The spatial extent of SF₂ from energy bounds alone

SF₂ lies in the yz plane, with z pointing from S along the bisector of its two equal bonds. It has S–F = 1.62 Å and ∠FSF = 100°. Ĥ is the Coulomb Hamiltonian of 20 electrons (14 more are frozen) in 12 orbitals: 5a₁² 3b₂² 6a₁² 4b₂² 2b₁² 7a₁² 1a₂² 5b₂² 8a₁² 3b₁² of Hartree–Fock (RHF) in cc-pVDZ, and the 2 virtual combinations closest to the STO-3G space. Its rounded integrals define a finite-basis problem, not the continuum one. Energies are in mEh, with totals counted from E(RHF) = −596.333 Eh. The Fock levels are 5a₁ −1658 (85% on F), 3b₂ −1621 (94% on F), 6a₁ −986 (60% on S), 4b₂ −755 (80% on F), 2b₁ −734, 7a₁ −734, 1a₂ −693 (100% on F), 5b₂ −658 (100% on F), 8a₁ −595 (54% on F), 3b₁ −404 (84% on S), 6b₂ 224 (74% on S) and 9a₁ 247 (65% on S). Percentages are uncertified weights of orbitals on sets of like atoms and, below, of vectors in excitations i → a of the RHF determinant (only the largest are listed).

ψ is the lowest of 480 ¹A₁ states (in C₂v), and A is the spatial extent, Σr² over the 20 active electrons, about the centre of nuclear charge (in a₀²). Operators are projected on these states. Enclose ⟨A⟩ in ψ from the concavity of the lowest energy of Ĥ + λA, using a sharp floor under the second level and these trial states, found anew at each λ in fixed orbitals: Ritz vectors in the Hartree–Fock determinant's Krylov spaces. Bounds are rounded outwards. Widths are taken from the printed bounds; other table entries, intermediate steps and diagnostics use unrounded values.

As exceptions, the worked example's bounds on ⟨A⟩, its δ, each λ* and ratios quoted in the text come from the printed numbers. The Ritz bound U is rounded up, and Temple's L down.

Shell by shell, RHF gives 2×6.392 (5a₁) + 2×6.935 (3b₂) + 2×6.241 (6a₁) + 2×7.512 (4b₂) + 2×7.318 (2b₁) + 2×7.486 (7a₁) + 2×7.802 (1a₂) + 2×8.034 (5b₂) + 2×7.680 (8a₁) + 2×6.353 (3b₁) ≈ 143.51. A's spectrum lies between A₋ = 120.5 and A₊ = 150.7. With ψ as a trial state, the lowest ¹A₁ level of Ĥ + λ(A − 143.5) obeys E₀(λ) ≤ E₀(0) + λ(⟨A⟩ − 143.5). So ⟨A⟩ is enclosed by a Ritz bound U ≥ E₀(0) and Temple's L = E − σ²/(β − E) ≤ E₀(±λ), where E and σ are a trial state's mean energy and spread. β is the second level (at λ = 0, 58% 5b₂ → 6b₂) rounded down, and is proved by an untimed Cholesky factorization after lifting the lowest state. λ is in mEh per a₀².

Krylov 4 (4 functions) has U = −56.10. At λ = 10, L = −61.594 − 47.040²/(336 + 61.594) ≈ −67.16, so ⟨A⟩ ≥ 143.5 + (−67.16 + 56.10)/10 ≈ 142.3. At λ = −10, L = −54.589 − 30.019²/(387 + 54.589) ≈ −56.63, so ⟨A⟩ ≤ 143.5 + (−56.10 + 56.63)/10 ≈ 143.6.
λ | E | σ | β | L | ⟨A⟩
−50 | −81.70 | 43.8 | 449 | −85.31 | ≤ 144.1
−20 | −56.66 | 26.7 | 407 | −58.20 | ≤ 143.7
−10 | −54.59 | 30.0 | 387 | −56.63 | ≤ 143.6
−5 | −54.88 | 33.5 | 375 | −57.49 | ≤ 143.8
−2 | −55.50 | 35.9 | 368 | −58.55 | ≤ 144.8
0 | −56.11 | 37.7 | 363 | −59.50 | –
2 | −56.88 | 39.5 | 358 | −60.64 | ≥ 141.2
5 | −58.33 | 42.3 | 350 | −62.71 | ≥ 142.1
10 | −61.59 | 47.0 | 336 | −67.16 | ≥ 142.3
20 | −71.42 | 56.4 | 305 | −79.89 | ≥ 142.3
50 | −129.92 | 86.0 | 187 | −153.27 | ≥ 141.5

Summed over excited states, the uncertified curvature −E₀″(0) is χ = 2×1.57²/701 (51% 4b₂ → 6b₂) + 2×1.53²/767 (27% 2b₁ 3b₁ → 9a₁²) + 2×2.47²/819 (36% 6a₁ → 9a₁) + 2×1.14²/889 (14% 6a₁ → 9a₁) + … ≈ 0.0405. If the uncertainty δ = U − L(0) = 3.40 and χ stayed constant, ±λ would give a width of 2δ/λ + χλ, which is least, 1.0, at λ* = √(6.80/0.0405) ≈ 13. Of the actual 1.3, rounding aside, about 50% comes from the errors of L, 35% from curvature and the rest from the error of U. Upper bounds E cannot replace L: doing so at λ = ±1 would claim [143.136, 143.176], and miss the true 143.123.

For each trial space, trying round λ in a range set by λ*, the excitation gap and A's spread, and with the width in units of 0.383, the distance from RHF's 143.506 to the uncertified true 143.123:
trial | dimension | ms each | δ | λ* | best λ tried | lower | upper | width
RHF | 1 | <0.1 | 250 | 110 | 50, −100 | 128 | 150 | 57
Krylov 2 | 2 | 0.6 | 40 | 44 | 20, −50 | 139.6 | 145.0 | 14
Krylov 4 | 4 | 1 | 3.4 | 13 | ±10 | 142.3 | 143.6 | 3.4
Krylov 6 | 6 | 1 | 0.36 | 4.2 | ±5 | 142.94 | 143.29 | 0.91
Krylov 8 | 8 | 2 | 0.046 | 1.5 | ±2 | 143.05 | 143.19 | 0.37
Krylov 12 | 12 | 2 | 0.0012 | 0.24 | ±0.2 | 143.112 | 143.133 | 0.055

From Krylov 4 to Krylov 12, δ shrinks 2800-fold and the width 62-fold. The RHF value, 143.5065, is first excluded by Krylov 6, and Krylov 12 proves that correlation in this space lowers ⟨A⟩ by 0.373 to 0.395 a₀². Of the uncertified shift, −0.383, changes of occupation (chiefly 4b₂ −0.023, 5b₂ −0.010, 8a₁ −0.029, 6b₂ +0.040 and 9a₁ +0.042) supply −0.207. The other −0.176 is off-diagonal, A_pq times the density matrix, with its largest terms from 6a₁–9a₁ (2×2.52×(−0.0254) ≈ −0.13), 4b₂–6b₂ (2×1.38×(−0.0383) ≈ −0.11) and 7a₁–9a₁ (2×0.736×(−0.0245) ≈ −0.036).

Varying S–F, with new orbitals but λ kept near its best value above, Krylov 12 gives:
S–F | RHF value | β − U | δ | λ | lower | upper
1.40 Å | 118.32 | 648 | 0.00012 | ±0.1 | 118.1894 | 118.1935
1.62 Å | 143.51 | 420 | 0.0012 | ±0.2 | 143.112 | 143.133
1.90 Å | 180.64 | 221 | 0.012 | ±0.5 | 179.438 | 179.536
2.20 Å | 226.61 | 110 | 0.092 | ±1 | 223.74 | 224.13
2.60 Å | 298.06 | 47 | 3.3 | ±1 | 288.6 | 295.8

So ⟨A⟩ rises at each step from 1.40 Å to 2.60 Å.